The Hartree–Fock weight in 4-hydroxybenzylideneimidazolinone, from energy moments

4-Hydroxybenzylideneimidazolinone, C₁₀H₈N₂O₂, has the SMILES O=C1NC=N/C1=C\c1ccc(O)cc1, whose order numbers its heavy atoms. It is held planar, with these (y, z) in Å: O1 (−1.90, −3.68), C2 (−0.74, −3.31), N3 (0.40, −4.13), C4 (1.52, −3.31), N5 (1.27, −2.04), C6 (−0.14, −1.94), C7 (−0.90, −0.82), C8 (−0.52, 0.58), C9 (0.82, 1.02), C10 (1.12, 2.37), C11 (0.10, 3.33), O12 (0.34, 4.67), C13 (−1.24, 2.91), C14 (−1.54, 1.56), H on O12 (1.30, 4.82). The other hydrogens lie on the outer bisectors, with N–H = 1.01 Å and C–H = 1.09 Å. Ĥ is the Coulomb Hamiltonian of 8 of its 16 valence π electrons (90 electrons in all are frozen) in 8 orbitals: π₅² π₆² π₇² π₈² of Hartree–Fock (RHF) in 6-31G, and the lowest 4 of the 6 virtual π combinations closest to the STO-3G space. Its rounded integrals define a finite-basis problem, not the continuum one. Energies are in mEh, with totals counted from E(RHF) = −641.683 Eh. The Fock levels are π₅ −445 (33% on N3), π₆ −369 (16% each on C10 and N5), π₇ −354 (31% on C13), π₈ −289 (19% on C6), π₉ 107 (27% on C7), π₁₀ 224 (29% on C14), π₁₁ 239 (22% on C11) and π₁₂ 270 (28% on C4). Percentages are uncertified weights of orbitals on atoms and, below, of vectors in excitations i → a of the RHF determinant (only the largest are listed).

ψ is the lowest of 1764 ¹A′ states (in Cs), with energy E₀. Bound w = |⟨Φ|ψ⟩|², for the RHF determinant Φ, from its Lanczos coefficients a_k (diagonal) and b_k, which encode its energy moments, and a sharp floor under the second level. Bounds are rounded outwards. Widths are taken from the printed bounds; other table entries, intermediate steps and diagnostics use unrounded values.

As exceptions, (V/D)², the share of the variance and the share of the slack come from the printed numbers.

The second ¹A′ level (91% π₈ → π₉), rounded down, is β = 203. A verified Cholesky factorization of Ĥ − β plus a rank-one term proves that only ψ lies below it (this step needs the whole matrix, and is not timed below). So w is Φ's whole weight below 203. These are the heaviest excitations in ψ, each with the norm V and mean energy D of its part of ĤΦ, and the first-order weight (V/D)² (all uncertified):
excitation | coupling V | energy D | (V/D)² | weight in ψ
π₇² → π₁₀² | 76 | 690 | 0.012 | 0.011
π₈² → π₉² | 38 | 464 | 0.0067 | 0.0079
π₆ π₈ → π₉ π₁₁ | 48 | 732 | 0.0043 | 0.0057
π₇ π₈ → π₁₀ π₁₁ | 57 | 752 | 0.0057 | 0.0048
π₇ π₈ → π₉ π₁₀ | 33 | 564 | 0.0034 | 0.0042

Their V² make up 38% of the variance, b₁² = 191.00². With a₁ = 0, Cantelli's inequality gives w ≥ 203²/(203² + 191.00²) ≈ 0.530. Next, a₂ = 802.92, so the Ritz values are 401.46 ∓ √(401.46² + 191.00²) = −43.12 and 846.04. As E₀ is below the first, averaging (Ĥ − 846.04)² in Φ gives w ≤ (191.00² + 846.04²)/889.16² ≈ 0.952 (Gauss). For the other side, the pivots of the Lanczos matrix minus β start from d₁ = −203, with d₂ = 802.92 − 203 + 191.00²/203 = 779.6. Closing the chain with a* = β + b₂²/d₂ = 203 + 310.32²/779.6 = 326.5 makes β an eigenvalue, with the levels −59.5, 203 and 985.9 (Gauss–Radau) and the lowest eigenvector (1, −0.3116, 0.2505). No spectrum with these moments has less weight below β (Chebyshev–Markov–Stieltjes), so w ≥ 1/(1 + 0.3116² + 0.2505²) ≈ 0.862.

Repeating this for 8 steps (22 ms to find a_k and b_k), the lowest levels also enclose E₀ (Lehmann, Ritz). The last column uses the uncertified w = 0.93226:
k | a_k | b_k | d_k | a* | E₀ ≥ | E₀ ≤ | w ≥ | w ≤ | width/(1 − w)
1 | 0 | 191 | −203 | 23 | −179.8 | 0 | 0.530 | 1 | 6.9
2 | 803 | 310 | 780 | 327 | −59.6 | −43.1 | 0.862 | 0.952 | 1.3
3 | 1229 | 548 | 903 | 535 | −50.2 | −47.0 | 0.917 | 0.940 | 0.34
4 | 1324 | 651 | 789 | 740 | −48.84 | −48.00 | 0.9274 | 0.9351 | 0.11
5 | 1675 | 684 | 935 | 703 | −48.48 | −48.25 | 0.9308 | 0.9334 | 0.038
6 | 1632 | 829 | 929 | 943 | −48.394 | −48.321 | 0.93179 | 0.93272 | 0.014
7 | 1768 | 775 | 825 | 930 | −48.372 | −48.348 | 0.93208 | 0.93244 | 0.0053
8 | 1946 | 870 | 1016 | 948 | −48.3639 | −48.3560 | 0.93219 | 0.93233 | 0.0021

At k = 3, 66% of the slack is in the lower bound, whose spectrum puts 0.035 at 203. The true second level has 0.00087, and the heaviest excited levels have 0.0038 at 311 (24% π₈ → π₁₁), 0.0030 at 512 (10% π₅ → π₁₁) and 0.0040 at 545 (11% π₆ π₇ → π₉ π₁₀), uncertified. Lowering β to 77 or 2 would leave w ≥ 0.871 or 0.659. Knowing E₀ = −48.36 would give Eckart's w ≥ 203/251.36 ≈ 0.807, and Gordon's w ≤ 1/(1 + (48.36/191.00)²) ≈ 0.940, and then [0.921, 0.935] at k = 2, [0.9300, 0.9328] at k = 3 and [0.93167, 0.93244] at k = 4.